The Neumann gap of a polyomino of 18 squares

· · A · · ·
· · B C D ·
· E F · · ·
G H I J K L
M N O P Q R

With ∂ψ/∂n = 0 on the boundary of these 18 unit squares, the continuum −∇² has λ₁ = 0. Bound λ₂. Does the Payne–Weinberger bound for convex regions survive?

Bounds are rounded outwards (lower ones down, upper ones up). Widths and ratios come from the printed bounds.

Let m be the mean of ψ on a square. Over adjacent pairs, Σ(m − m′)² ≤ ∫|∇ψ|², and the variance within the squares is at most ∫|∇ψ|²/π². Adding the variances between and within them gives 1/λ₂ ≤ 1/a + 1/π², where a is the gap of the squares' graph Laplacian.

Dropping EH, MN, NO, OP, PQ and QR leaves a tree. Join every pair of squares by its path. By Cauchy–Schwarz, 18/a is at most the largest total length of the paths through one link.

link | smaller side | sizes | each side's summed distances to it | total length
FI | ABCDEF | 6, 12 | 9, 24 | 6×12 + 12×9 + 6×24 = 324
IJ | JKLPQR | 6, 12 | 9, 24 | 6×12 + 12×9 + 6×24 = 324
BF | ABCD | 4, 14 | 4, 37 | 4×14 + 14×4 + 4×37 = 260
JK | KLQR | 4, 14 | 4, 37 | 4×14 + 14×4 + 4×37 = 260
HI | GHMN | 4, 14 | 4, 31 | 4×14 + 14×4 + 4×31 = 236
BC | CD | 2, 16 | 1, 52 | 2×16 + 16×1 + 2×52 = 152
KL | LR | 2, 16 | 1, 52 | 2×16 + 16×1 + 2×52 = 152
GH | GM | 2, 16 | 1, 46 | 2×16 + 16×1 + 2×46 = 140
CD | D | 1, 17 | 0, 68 | 17 + 68 = 85
LR | R | 1, 17 | 0, 68 | 17 + 68 = 85
GM | M | 1, 17 | 0, 62 | 17 + 62 = 79
AB | A | 1, 17 | 0, 54 | 17 + 54 = 71
KQ | Q | 1, 17 | 0, 54 | 17 + 54 = 71
HN | N | 1, 17 | 0, 48 | 17 + 48 = 65
EF | E | 1, 17 | 0, 44 | 17 + 44 = 61
JP | P | 1, 17 | 0, 44 | 17 + 44 = 61
IO | O | 1, 17 | 0, 38 | 17 + 38 = 55

So a ≥ 1/18 and λ₂ ≥ 0.0552. The full Laplacian has the diagonal (1, 3, 2, 1, 2, 3, 2, 4, 4, 3, 3, 2, 2, 3, 3, 3, 3, 2). With 0.131 taken off it, the pivots are 0.869, 1.72, 1.29, 0.092, 1.87, −0.734, 1.87, 3.19, 5.21, 2.68, 2.50, 1.47, 1.24, 1.46, 1.94, 1.81, 1.54, 0.00011. Only F's is negative, so a > 0.131 and λ₂ ≥ 0.129. From above, try a bilinear ψ with these corner values:

  ·   ·  19  19   ·   ·   ·
  ·   ·  17  17  21  23   ·
  ·   4   8  13  21  23   ·
  0   2   2  −1 −11 −15 −16
  0   0  −2  −6 −11 −15 −16
  0  −1  −3  −7 −11 −15 −16

Summed from A to R, ∫|∇ψ|² = (24 + 316 + 256 + 24 + 136 + 670 + 16 + 64 + 196 + 400 + 96 + 6 + 4 + 30 + 102 + 124 + 96 + 6)/6 = 1283/3, ∫ψ² = (11676 + 6958 + 11788 + 17436 + 640 + 1408 + 16 + 40 + 208 + 2086 + 6132 + 8652 + 4 + 96 + 780 + 2818 + 6132 + 8652)/36 = 42761/18 and ∫ψ = 5/4. Without its mean, ψ gives λ₂ ≤ 0.181. On triangles of diameter h, Crouzeix–Raviart elements with Liu's correction, and conforming linear ones, give these lower and upper bounds:

h | edges | lower | upper | width/upper | time
1 | 121 | 0.143 | 0.184 | 22% | 8 ms
1/2 | 458 | 0.154 | 0.171 | 9.9% | 10 ms
1/4 | 1780 | 0.1592 | 0.1655 | 3.8% | 30 ms
1/8 | 7016 | 0.1610 | 0.1636 | 1.6% | 0.2 s (also bounding λ₃ to λ₆)

The farthest corners are 4 apart across and 5 in height. For a convex region, Payne and Weinberger would give λ₂ ≥ π²/41 ≥ 0.240. Here that is false: it is 1.47 times the upper bound 0.1636, and the bilinear trial state already refutes it.